What does it cost to align the spins of Ag¹⁰⁺?

Ag¹⁰⁺ (rubidium-like silver) has 37 electrons and a fixed nucleus, with H = Σᵢ(−½∇ᵢ² − 47/rᵢ) + W (continuum, nonrelativistic, atomic units), where W sums 1/rᵢⱼ over 666 pairs. Bound the lowest energy E(S) at total spin S = 1/2, 7/2, 11/2, 17/2, 23/2, 27/2, 29/2, 35/2 and 37/2, and compare it with the ground state's, E₀.

Bounds, including those on the percentage cost of full polarization, are rounded outwards (lower ones down, upper ones up). Gaps and percentages come from the printed numbers.

The Hartree–Fock determinant [Kr] 4d ²D gives E₀ ≤ −5168. A multiplet of spin S or more has a component with 37/2 + S electrons up and 37/2 − S down, which fill levels separately. Without W, shell n holds n² of each at −1104.5/n²:

S | up, by shell | down, by shell | Σ 1/(2n²) | E(S) ≥
1/2 | 1 + 4 + 9 + 5 | 1 + 4 + 9 + 4 | 105/32 | −7249
7/2 | 1 + 4 + 9 + 8 | 1 + 4 + 9 + 1 | 105/32 | −7249
11/2 | 1 + 4 + 9 + 10 | 1 + 4 + 8 | 469/144 | −7195
17/2 | 1 + 4 + 9 + 13 | 1 + 4 + 5 | 917/288 | −7034
23/2 | 1 + 4 + 9 + 16 | 1 + 4 + 2 | 28/9 | −6873
27/2 | 1 + 4 + 9 + 16 + 2 | 1 + 4 | 76/25 | −6716
29/2 | 1 + 4 + 9 + 16 + 3 | 1 + 3 | 587/200 | −6484
35/2 | 1 + 4 + 9 + 16 + 6 | 1 | 131/50 | −5788
37/2 | 1 + 4 + 9 + 16 + 7 | 0 | 107/50 | −4728

This already excludes S = 37/2 for the ground state. Smearing the 37 electrons to Gaussians of width s lowers their repulsion, and their difference from a screening charge (charges q shaped like exp(−r²/a²)) has a positive Coulomb energy. Dropping that square gives Onsager's inequality W ≥ Σᵢu(rᵢ) − D, with u(r) = maxₛ[Σq erf(r/√(a² + s²))/r − 1/(√(2π)s)] and D = ΣΣqq′/√(π(a² + a′²)). That leaves independent electrons, whose lowest levels we add up. In −½∇² − 47/r + u with no condition on the spin, (q, a) = (1.8, 0.032), (6.1, 0.095), (16.9, 0.27), (12.2, 0.74) gives D ≤ 1796.51 and, per electron, the lower bounds 1s² −923.45, 2s² −142.51, 2p⁶ −134.17, 3s² −33.31, 3p⁶ −29.79, 3d¹⁰ −23.08, 4s² −10.86, 4p⁶ −9.61, 4d −7.41, so E₀ ≥ −3499.89 − 1796.51 ≥ −5297.

Refitting the screening for each S, and taking a determinant of that spin, brackets each excitation energy:

S | determinant | E(S) ≤ | E(S) ≥ | E(S) − E₀
1/2 | [Kr] 4d | −5168 | −5297 | 0 to 129
7/2 | [Ar] 3d¹⁰ 4s² 4p³ 4d⁴ | −5162 | −5290 | 0 to 135
11/2 | [Ar] 3d⁹ 4s 4p³ 4d⁵ 4f | −5143 | −5268 | 0 to 154
17/2 | [Ar] 3d⁶ 4s 4p³ 4d⁵ 4f⁴ | −5088 | −5207 | 0 to 209
23/2 | [Ne] 3s² 3p⁴ 3d⁵ 4s 4p³ 4d⁵ 4f⁷ | −5015 | −5127 | 41 to 282
27/2 | [Ne] 3s 3p³ 3d⁵ 4s 4p³ 4d⁵ 4f⁷ 5s 5p | −4955 | −5061 | 107 to 342
29/2 | 1s² 2s² 2p⁵ 3s 3p³ 3d⁵ 4s 4p³ 4d⁵ 4f⁷ 5s 5p² | −4816 | −4916 | 252 to 481
35/2 | 1s² 2s 2p³ 3s 3p³ 3d⁵ 4s 4p³ 4d⁵ 4f⁷ 5s 5p³ 5d² | −4368 | −4446 | 722 to 929
37/2 | 1s 2s 2p³ 3s 3p³ 3d⁵ 4s 4p³ 4d⁵ 4f⁷ 5s 5p³ 5d³ | −3413 | −3474 | 1694 to 1884

Here are the certificates for four of these rows. For S = 17/2, (q, a) = (1.8, 0.032), (6.4, 0.096), (13.6, 0.27), (15, 0.75) and D ≤ 1649.00 (the unrounded sum of self-energies near 40.4, 170, 273, 120 and cross terms near 128, 102, 40.6, 343, 143, 289). For S = 23/2, (q, a) = (1.8, 0.032), (6.5, 0.097), (10.8, 0.26), (17.7, 0.72) and D ≤ 1575.51 (the unrounded sum of self-energies near 40.4, 174, 179, 174 and cross terms near 129, 83.7, 49.9, 285, 179, 282). For S = 29/2, (q, a) = (2, 0.034), (6.9, 0.11), (10.8, 0.31), (17, 0.8) and D ≤ 1436.15 (the unrounded sum of self-energies near 46.9, 173, 150, 144 and cross terms near 135, 78.2, 47.9, 256, 164, 241). For S = 37/2, (q, a) = (2.2, 0.056), (6.9, 0.17), (16, 0.46), (11.8, 1.1) and D ≤ 1141.98 (the unrounded sum of self-energies near 34.5, 112, 222, 50.5 and cross terms near 95.7, 85.7, 26.6, 254, 82.5, 179). Lower bounds on the filled levels:

subshell | S = 17/2 | S = 23/2 | S = 29/2 | S = 37/2
1s | 1↑ 1↓ −930.47 | 1↑ 1↓ −934.75 | 1↑ 1↓ −945.95 | 1↑ −986.04
2s | 1↑ 1↓ −149.01 | 1↑ 1↓ −152.66 | 1↑ 1↓ −159.77 | 1↑ −178.66
2p | 3↑ 3↓ −140.81 | 3↑ 3↓ −144.59 | 3↑ 2↓ −152.41 | 3↑ −174.24
3s | 1↑ 1↓ −37.20 | 1↑ 1↓ −39.24 | 1↑ −42.69 | 1↑ −49.80
3p | 3↑ 3↓ −33.81 | 3↑ 1↓ −35.95 | 3↑ −39.59 | 3↑ −47.39
3d | 5↑ 1↓ −27.55 | 5↑ −29.96 | 5↑ −33.98 | 5↑ −42.60
4s | 1↑ −12.13 | 1↑ −12.65 | 1↑ −14.00 | 1↑ −16.55
4p | 3↑ −10.84 | 3↑ −11.35 | 3↑ −12.71 | 3↑ −15.37
4d | 5↑ −8.58 | 5↑ −9.08 | 5↑ −10.42 | 5↑ −13.08
4f | 4↑ −5.91 | 7↑ −6.33 | 7↑ −7.56 | 7↑ −9.86
5s | empty | empty | 1↑ −6.11 | 1↑ −6.93
5p | empty | empty | 2↑ −5.60 | 3↑ −6.41
5d | empty | empty | empty | 3↑ −5.46

So E(17/2) ≥ −3557.57 − 1649.00 ≥ −5207, E(23/2) ≥ −3550.85 − 1575.51 ≥ −5127, E(29/2) ≥ −3479.31 − 1436.15 ≥ −4916 and E(37/2) ≥ −2332.01 − 1141.98 ≥ −3474. As −5127 > −5168, every ground state of Ag¹⁰⁺ has S ≤ 21/2. S = 17/2 is not excluded: its determinant is 80 above the best one, but its gap is 119. Between neighbouring rows the bounds prove E(27/2) < E(29/2), E(29/2) < E(35/2) and E(35/2) < E(37/2).

Each gap, split by evaluating the steps in the determinant, against its exchange energy X (uncertified):

S | gap | smearing loss | dropped square | the rest | X | gap/X
1/2 | 129 | 56 | 71 | 2 | 137 | 0.94
7/2 | 128 | 55 | 71 | 2 | 138 | 0.93
11/2 | 125 | 54 | 69 | 2 | 137 | 0.91
17/2 | 119 | 51 | 66 | 2 | 134 | 0.89
23/2 | 112 | 48 | 63 | 1 | 133 | 0.84
27/2 | 106 | 45 | 59 | 2 | 132 | 0.80
29/2 | 100 | 42 | 56 | 2 | 128 | 0.78
35/2 | 78 | 32 | 44 | 2 | 120 | 0.65
37/2 | 61 | 22 | 38 | 1 | 109 | 0.56

From S = 1/2 to 37/2 the antiparallel pairs, which no Fermi hole keeps apart, go from 342 to 0, and the smearing loss from 41% to 20% of X. Full polarization costs between 32.7% and 35.6% of the total binding energy.